Gap at charge neutrality of a Dirac cone in an oblique superlattice with plane group p2

In the infinite plane, H = σ·p + U + mσz with p = −i∇ and

U = −0.2 C₁ + 0.3 C₂
m = 0.3
C₁ = cos y
C₂ = cos(x − y)

The coordinates are the phases of the reciprocal basis vectors b₁ and b₂, the second anticlockwise of the first, and energies are in units of ħ|b₁| times the cone's velocity. Reciprocal vectors G = (h, j) have integer entries, and |G|² = h² + 0.5hj + 1.25j². Number the bands in order as …, −1, 1, …, continuing from the bare cones. Bound Δ = min E₁(k) − max E₋₁(k). Γ is the point k = 0.

Bounds, including those on ‖W‖ and |k| below, are rounded outwards (lower ones down, upper ones up). Percentages and bounds on Δ come from the printed numbers.

Term-by-term estimates bound the two entries of W = U + mσz: −0.2 ≤ 0.3 − 0.2 C₁ + 0.3 C₂ ≤ 0.8 and −0.8 ≤ −0.3 − 0.2 C₁ + 0.3 C₂ ≤ 0.2. So ‖W‖ ≤ 0.8.

H has no lowest level, so a truncated matrix A gives no bound by itself. In the window |E| < 0.73, and for |k| ≤ 0.679, an omitted wave keeps a margin d = |G| − 0.679 − 0.8 − 0.73. If every d is positive, the omitted block of H − E has an inverse between ±1/d, even while W is being switched on. So by the Schur complement, with N states kept, bands −1 and 1 lie between levels N/2 and N/2 + 1 of A − R and the same levels of A + R, where R = Σ W|p⟩⟨p|W/d over the omitted states. A bound counts only if it falls inside the window. Where a coarse search puts the edges:

states | least d | E₋₁ at (0, 0), in A | certified | E₁ at (0, 0), in A | certified
18 | (√4 − 0.679) − 1.53 ≈ −0.21 | −0.2756 | no bound | 0.2756 | no bound
46 | (√8.75 − 0.679) − 1.53 ≈ 0.75 | −0.27481 | [−0.27484, −0.27479] | 0.27481 | [0.27479, 0.27484]

In A, E₋₁ is too low with 18 states, and E₁ is too high with 18 states. The lattice's symmetries, with the spin turned to match, leave 1/2 of the zone, a polygon with corners (5/38, −10/19), (−5/38, 10/19), (23/38, −8/19), (15/38, 8/19) and (15/38, −11/19).

k | bare cones | E₋₁ | E₁
(0, 0) | 0, 0 | [−0.275, −0.274] | [0.274, 0.275]
(1/2, 0) | −0.50, 0.50 | [−0.523, −0.522] | [0.522, 0.523]
(0, 1/2) | −0.56, 0.56 | [−0.557, −0.555] | [0.555, 0.557]
(1/2, −1/2) | −0.66, 0.66 | [−0.629, −0.627] | [0.627, 0.629]
(5/38, −10/19) | −0.57, 0.57 | [−0.565, −0.563] | [0.563, 0.565]
(23/38, −8/19) | −0.68, 0.68 | [−0.624, −0.622] | [0.622, 0.624]

A is affine in k. On a triangle, the top Ritz value of A + R in the centre's states up to band −1 is convex, and so greatest at a corner. Six triangles give E₋₁ ≤ −0.228:

corners | top Ritz value there
(−5/76, 5/19), (−5/38, 10/19), (15/76, 4/19) | −0.380, −0.545, −0.371
(0, 0), (−5/76, 5/19), (15/76, 4/19) | −0.228, −0.365, −0.388
(5/38, −10/19), (0, 0), (15/38, 8/19) | −0.296, −0.236, −0.388
(5/38, −10/19), (23/38, −8/19), (15/38, −11/19) | −0.525, −0.586, −0.620
(5/38, −10/19), (23/38, −8/19), (15/38, 8/19) | −0.378, −0.582, −0.286
(15/76, 4/19), (−5/38, 10/19), (15/38, 8/19) | −0.399, −0.505, −0.585

For E₁, add to A − R a large multiple of the projector on the centre's states up to band −1. By its rank, the least eigenvalue is still at most the level that bounds E₁. That is concave, and so least at a corner. Six triangles give E₁ ≥ 0.228:

corners | least eigenvalue there
(−5/76, 5/19), (−5/38, 10/19), (15/76, 4/19) | 0.380, 0.544, 0.371
(0, 0), (−5/76, 5/19), (15/76, 4/19) | 0.228, 0.365, 0.388
(5/38, −10/19), (0, 0), (15/38, 8/19) | 0.292, 0.236, 0.383
(5/38, −10/19), (23/38, −8/19), (15/38, −11/19) | 0.525, 0.585, 0.620
(5/38, −10/19), (23/38, −8/19), (15/38, 8/19) | 0.374, 0.581, 0.279
(15/76, 4/19), (−5/38, 10/19), (15/38, 8/19) | 0.398, 0.504, 0.584

Conversely, E₋₁ ≥ −0.274835 at Γ and E₁ ≤ 0.274835 there too, so Δ ≤ 0.549670. The slack is the distance to that, as a share of its size. Now bisect the worst cell repeatedly, each half keeping its parent's bound if that is better.

triangles | max E₋₁ ≤ | min E₁ ≥ | Δ ≥ | slack | time
6 + 6 | −0.228 | 0.228 | 0.456 | 17% | 64 ms
24 + 24 | −0.269 | 0.268 | 0.537 | 2.3% | 0.3 s
100 + 100 | −0.274792 | 0.274792 | 0.549584 | 0.016% | 1.4 s

So 0.549584 ≤ Δ ≤ 0.549670. Discarding the cells whose bounds rule them out puts the maximum within 0.011 of Γ and the minimum within 0.011 of Γ, up to symmetry.